Stability against breakup of a negative biexciton with hole masses 1.5 and 1 and electron masses 3, 2 and 2

Five point charges move in continuous three-dimensional space, with H = Σ pᵢ²/2mᵢ + Σᵢ<ⱼ qᵢqⱼ/rᵢⱼ and ħ = 1. Particles 1 to 5 have charges −1, −1, −1, +1, +1 and masses 3, 2, 2, 1.5, 1. E is the bottom of the spectrum, at zero total momentum, with identical particles symmetric in space. Labels such as 14 name groups of particles. Is there a bound state, and by how much?

All bounds are rounded outwards (lower ones down, upper ones up). Percentages come from the printed numbers and, except the first trial function's, are rounded down.

By the HVZ theorem the continuum starts at the lowest breakup into two fragments. A trial energy proves binding only against lower bounds on those. A fragment with no attraction counts as 0, and a pair with attraction −g/r and ν = 1/mᵢ + 1/mⱼ has −g²/(2ν). Triples are bounded below by a verified local energy (Barta) or by their pairs, and quadruples by a splitting into triples. Upper bounds come from Gaussians or from their own breakups. Rounded outwards:
14: g = 1, ν = 1, energy −0.5
15: g = 1, ν = 4/3, energy −0.375
24, 34: g = 1, ν = 7/6, energy [−0.42858, −0.42857]
25, 35: g = 1, ν = 1.5, energy [−0.33334, −0.33333]
124, 134: [−0.50603, −0.50245], at least 0.49% below its pair 14
125, 135: [−0.38386, −0.38134], at least 1.6% below its pair 15
145: [−0.50085, −0.50000], not shown to be below its pair 14
234: [−0.45296, −0.45053], at least 5.1% below its pair 24
235: [−0.35441, −0.35268], at least 5.8% below its pair 25
245, 345: [−0.42934, −0.42857], not shown to be below its pair 24
1234: [−0.68380, −0.50245]
1235: [−0.53330, −0.38134]
1245, 1345: [−0.95956, −0.85059]
2345: [−0.88745, −0.78827]

The breakups, up to symmetry, are:
fragments | their charges | energy
235 + 14 | −1, 0 | [−0.85441, −0.85268]
1245 + 3 | 0, −1 | [−0.95956, −0.85059]
124 + 35 | −1, 0 | [−0.83937, −0.83578]
234 + 15 | −1, 0 | [−0.82796, −0.82553]
125 + 34 | −1, 0 | [−0.81244, −0.80991]
2345 + 1 | 0, −1 | [−0.88745, −0.78827]
1234 + 5 | −2, +1 | [−0.68380, −0.50245]
145 + 23 | +1, −2 | [−0.50085, −0.50000]
245 + 13 | +1, −2 | [−0.42934, −0.42857]
1235 + 4 | −2, +1 | [−0.53330, −0.38134]
123 + 45 | −3, +2 | 0
The threshold is in [−0.95956, −0.85268].

A first trial function is exp(−Σ aᵢⱼrᵢⱼ²), with a₁₄ = 0.28, a₁₅ = 0.0011, a₂₄ = a₃₄ = 0.0014, a₂₅ = a₃₅ = 0.052 and the rest zero. Its kinetic energy is (3/2)Σaν ≈ (3/2)(0.28 × 1 + 0.0011 × 4/3 + 2 × 0.0014 × 7/6 + 2 × 0.052 × 1.5) ≈ 0.661. Each ⟨1/r⟩ is √(8/(πΩ)), where Ω is the pair's resistance in a network of conductances aᵢⱼ: Ω₁₂ = Ω₁₃ = 268.4, Ω₁₄ = 3.561, Ω₁₅ = 263.1, Ω₂₃ = 37.45, Ω₂₄ = Ω₃₄ = 266.8, Ω₂₅ = Ω₃₅ = 18.91, Ω₄₅ = 261.6. The potential energy is 2 × 0.09740 − 0.8456 − 0.09838 + 0.2608 − 2 × 0.09770 − 2 × 0.3670 + 0.09866 ≈ −1.319. The total, about −0.658, is 31% short of −0.95956.

Sums of such Gaussians, symmetrized and with every aᵢⱼ locally optimized as a random search adds terms, under a growing cap on their widths, give in ball arithmetic the upper bounds U. Margins are relative, and rounded down.
Gaussians | U | margin below −0.95956 | below −0.85268 (no proof) | seconds
1 | −0.713 | −25.7% | −16.4% | 0.05
4 | −0.823 | −14.3% | −3.49% | 0.2
12 | −0.861 | −10.3% | 0.975% | 0.6
35 | −0.88871 | −7.39% | 4.22% | 1.4
100 | −0.89699 | −6.53% | 5.19% | 3.8
300 | −0.89872 | −6.35% | 5.39% | 21

The best U is 0.046 below the fragments' own upper bound, but two upper bounds prove nothing. Binding stays unproved until 1245 + 3 can be shown to lie above −0.89872. A separate splitting of H into triples gives E ≥ −1.3939, so the binding energy is at most 0.542.

In the last trial state (⟨1/r⟩ is rounded so as to raise the energy, and ⟨r⟩ is uncertified):
pairs | qᵢqⱼ | ⟨1/r⟩ | ⟨r⟩ | ⟨r⟩ of the pair alone
12, 13 | +1 | 0.32677 | 3.91 | –
14 | −1 | 0.71675 | 2.32 | 1.50
15 | −1 | 0.50118 | 3.11 | 2.00
23 | +1 | 0.28270 | 4.47 | –
24, 34 | −1 | 0.48153 | 3.37 | 1.75
25, 35 | −1 | 0.46038 | 3.38 | 2.25
45 | +1 | 0.36810 | 3.55 | –